Counting the levels of an electron and the charges 3 and −2 under −2/9 at R = 12

An electron in ℝ³ has H = −½Δ − 3/r_A + 2/r_B in atomic units, with A and B fixed 12 apart. How many states, not counting spin, lie below E = −2/9?

Intervals for energies are rounded outwards (lower ends down, upper ends up). The percentage comes from the printed numbers.

The united atom, of charge 1, has n < 3/2 there, or 1 states. Separate atoms, each shifted by the other charge over R, have 1 + 4 + 9 = 14 on A under −7/18. The classical phase space holds 13.6. None of this is a proof.

With ξ = (r_A+r_B)/12, η = (r_B−r_A)/12 and axial angular momentum ±m, 2r_Ar_B(H + 2/9) splits into
X = −∂(ξ²−1)∂ + m²/(ξ²−1) + 16(ξ²−1) − 12ξ and Y = −∂(1−η²)∂ + m²/(1−η²) + 16(1−η²) − 60η.
Its positive prefactor keeps the number of negative directions, so each pair of eigenvalues with αᵢ + βⱼ < 0 is one level under −2/9, whose united-atom name has l = j+m and n = i+l+1. On Laguerre and Legendre series X and Y are diagonal plus squares. Dropping all squares gives αᵢ ≥ 8(2i+m+1) − m²/4 − 12.75 and βⱼ ≥ l(l+1) − 60. Keeping the squares among the first N and L coefficients raises these floors, and setting the other coefficients to zero gives ceilings. That brackets the number of levels at each m:
N | L | m=0 | m=1 | m=2 | m≥3 | states | time
0 | 0 | 0–26 | 0–18 | 0–11 | 0–10 | 0–104 | 1 ms
2 | 3 | 2–18 | 2–10 | 1–6 | 0–1 | 8–52 | 8 ms
3 | 5 | 5–11 | 2–5 | 1 | 0 | 11–23 | 8 ms
4 | 7 | 5–7 | 3 | 1 | 0 | 13–15 | 10 ms
5 | 9 | 6 | 3 | 1 | 0 | 14 | 10 ms

Here are the eigenvalues, each certified to a unit in its last place, and the last β with which each α has a negative sum. All of them grow with m, so the first empty m ends the list.
m = 0: α = −4.5, 12.5, 32.7, 55.6, …; β = −47.1, −22.1, 0.6, 20.8, …. −4.5 pairs up to 0.6 (1sσ to 3dσ); 12.5 pairs up to −22.1 (2sσ, 3pσ); 32.7 pairs up to −47.1 (3sσ).
m = 1: α = 3.0, 21.8, 43.4, …; β = −33.9, −10.0, 11.6, …. 3.0 pairs up to −10.0 (2pπ, 3dπ); 21.8 pairs up to −33.9 (3pπ).
m = 2: α = 10.6, 31.0, …; β = −20.3, 2.6, …. 10.6 pairs up to −20.3 (3dδ).
m = 3: α = 18.2, …; β = −6.2, …. No sum is negative.
That makes exactly 6 + 2×(3 + 1) = 14 states.

Compared with the united atom, 2pσ, 2sσ, 2pπ, 3pπ, 3pσ, 3dσ, 3dδ, 3sσ and 3dπ have sunk below −2/9. The last level in is 3dσ, in [−0.287, −0.286], and the first out is 4sσ, in [−0.173, −0.172]. Phase space was 2.9% too low.

At R = 6, X's last terms become 4(ξ²−1) − 6ξ, and Y's 4(1−η²) − 30η.
m = 0: α = −2.53, 6.45, 18.26, 32.30, …; β = −21.90, −6.18, 7.67, …. −2.53 pairs up to −6.18 (1sσ, 2pσ); 6.45 pairs up to −21.90 (2sσ); 18.26 pairs up to −21.90 (3sσ).
m = 1: α = 1.0, 11.6, 24.6, …; β = −13.4, 1.5, …. 1.0 pairs up to −13.4 (2pπ); 11.6 pairs up to −13.4 (3pπ).
m = 2: α = 4.7, …; β = −4.3, …. No sum is negative.
That makes exactly 4 + 2×(2) = 8 states. From R = 12, the list loses 3dδ, 3dπ, 3dσ and 3pσ.

At R = 24, X's last terms become 64(ξ²−1) − 24ξ, and Y's 64(1−η²) − 120η.
m = 0: α = −8.5, 24.5, 61.0, 100.7, …; β = −98.5, −56.6, −17.5, 18.5, …. −8.5 pairs up to −17.5 (1sσ to 3dσ); 24.5 pairs up to −56.6 (2sσ, 3pσ); 61.0 pairs up to −98.5 (3sσ).
m = 1: α = 7.0, 41.9, 80.0, …; β = −76.8, −36.2, 1.4, …. 7.0 pairs up to −36.2 (2pπ, 3dπ); 41.9 pairs up to −76.8 (3pπ).
m = 2: α = 22.6, 59.2, …; β = −54.7, −15.6, …. 22.6 pairs up to −54.7 (3dδ).
m = 3: α = 38.1, …; β = −32.4, …. No sum is negative.
That makes exactly 6 + 2×(3 + 1) = 14 states.